Quantum free energy of a tilted sextic well at T = 1/3

With ħ and Boltzmann's constant 1, H = p²/2 + V on the whole line, and V = (1/4)x⁶ + x² + x. Bound F = −T ln Z, where Z = tr e^(−H/T).

Bounds are rounded outwards (lower ones down, upper ones up), and the gaps between them come from the printed numbers, unless stated otherwise.

Take a Gaussian state centred at −1/4 with variances 1/4 in x and 58/57 in p. By Wick, ⟨x⁶⟩ ≈ 0.42505 and ⟨x²⟩ ≈ 0.3125, so ⟨H⟩ ≈ 0.50877 + 0.10626 + 0.31250 − 0.25000 ≈ 0.6775. The variances' product is (n + ½)² = 29/114, and that Bose occupation n gives the entropy S = (n + 1)ln(n + 1) − n ln n ≈ 0.0281. Any state has ⟨H⟩ − TS ≥ F (Gibbs–Bogoliubov), so F ≤ 0.6682.

Oscillator states |n⟩ of frequency 2 about −2/7 have ⟨H⟩ ≈ 0.078125n³ + 0.23198n² + 1.7835n + 0.66829, whose lowest values are 0.668, 2.762, 5.788, 10.216, 16.514. By Peierls's inequality their Boltzmann factors sum to at most Z, so all those with n ≤ 39 together give F ≤ 0.6677.

From below, V = (19/16)x² + x − 1/16 + P with P = ((1/4)x² + 1/4)(x² − 1/2)² ≥ 0. Dropping P lowers every level, and leaves a harmonic well with floor −83/304 at −8/19 and ω² = 19/8. The floor plus T ln(2 sinh(ω/2T)), about −0.27303 + 0.76726, gives F ≥ 0.4942.

Golden–Thompson, tr e^(A+B) ≤ tr e^A e^B, puts F above its classical value: Z ≤ √(T/2π) ∫e^(−V/T). The first factor is 0.2303, and interval arithmetic puts the integral at most 1.848, so F ≥ 0.2847. Keeping ω²(x + 1/3)²/2 with the kinetic energy, for ω = 11/6, Mehler's kernel gives Z ≤ √(ω/(2π sinh(ω/T))) ∫exp((κ(x + 1/3)² − V)/T) with κ = ω²/2 − Tω tanh(ω/2T) ≈ 1.074. The first factor is 0.04884, and with κ unrounded the integral is at most 3.455, so F ≥ 0.5931.

Jensen's inequality for paths about their centroid (Feynman–Hibbs) smears V with variance 1/(12T) = 1/4 into (1/4)x⁶ + (15/16)x⁴ + (109/64)x² + x + 79/256. The same formula then bounds Z from below, with an integral of at least 0.41069, so F ≤ 0.7861. Binding paths to their centroid with frequency ω = 2 (Feynman–Kleinert) cuts the variance to v = (T/ω²)(u coth u − 1) ≈ 0.16791, where u = ω/2T, and adds T ln(sinh u/u) − ω²v/2 ≈ 0.0661. The potential is then about 0.25x⁶ + 0.6297x⁴ + 1.317x² + x + 0.2518. Unrounded, it gives an integral of at least 0.5960, so F ≤ 0.6620.

Another split, picked for its gap in a larger basis, is V = (43/16)x² + x − 27/16 + P with P = ((1/4)x² + 3/4)(x² − 3/2)². Now keep P, and let Π project on the harmonic well's lowest states. The levels of ΠHΠ bound F from above. Replacing P by the smaller PΠ(ΠPΠ)⁻¹ΠP (Bazley–Fox) bounds it from below, and changes only finitely many harmonic levels, so the rest sum exactly. Gaps are relative to the estimated mean energy above V's minimum, Δ ≈ 0.901.
states | F ≥ | F ≤ | gap/Δ | time
2 | 0.640 | 0.681 | 4.6% | <0.01 s
4 | 0.6452 | 0.6552 | 1.1% | <0.01 s
6 | 0.6469 | 0.6481 | 0.13% | <0.01 s
8 | 0.64720 | 0.64754 | 0.038% | <0.01 s
12 | 0.647255 | 0.647274 | 0.0021% | <0.01 s
16 | 0.6472607 | 0.6472625 | 0.00020% | <0.01 s
24 | 0.6472610 | 0.6472612 | 2.2×10⁻⁵% | <0.01 s
With 8 states the first levels lie in [0.6482, 0.6487], [2.558, 2.562], [4.83, 4.85], [7.48, 7.58], [10.46, 10.63]. With the first split, 12 states would leave an unrounded gap of 0.021% of Δ.

These are the bounds on F over a range of temperatures, with each simple method's parameters chosen anew.
T | harmonic: F ≥ | classical: F ≥ | Mehler: F ≥ | 24 states | Gaussian: F ≤ | Peierls: F ≤ | Hibbs: F ≤ | Kleinert: F ≤
4/3 | 0.016 | 0.156 | 0.273 | [0.310, 0.311] | 0.374 | 0.364 | 0.319 | 0.315
2/3 | 0.427 | 0.377 | 0.570 | [0.610, 0.611] | 0.639 | 0.638 | 0.640 | 0.619
1/3 | 0.494 | 0.284 | 0.593 | [0.647, 0.648] | 0.669 | 0.668 | 0.787 | 0.662
1/6 | 0.497 | 0.130 | 0.577 | [0.648, 0.649] | 0.669 | 0.668 | 1.378 | 0.667
1/12 | 0.497 | −0.002 | 0.559 | [0.648, 0.649] | 0.669 | 0.668 | 5.071 | 0.668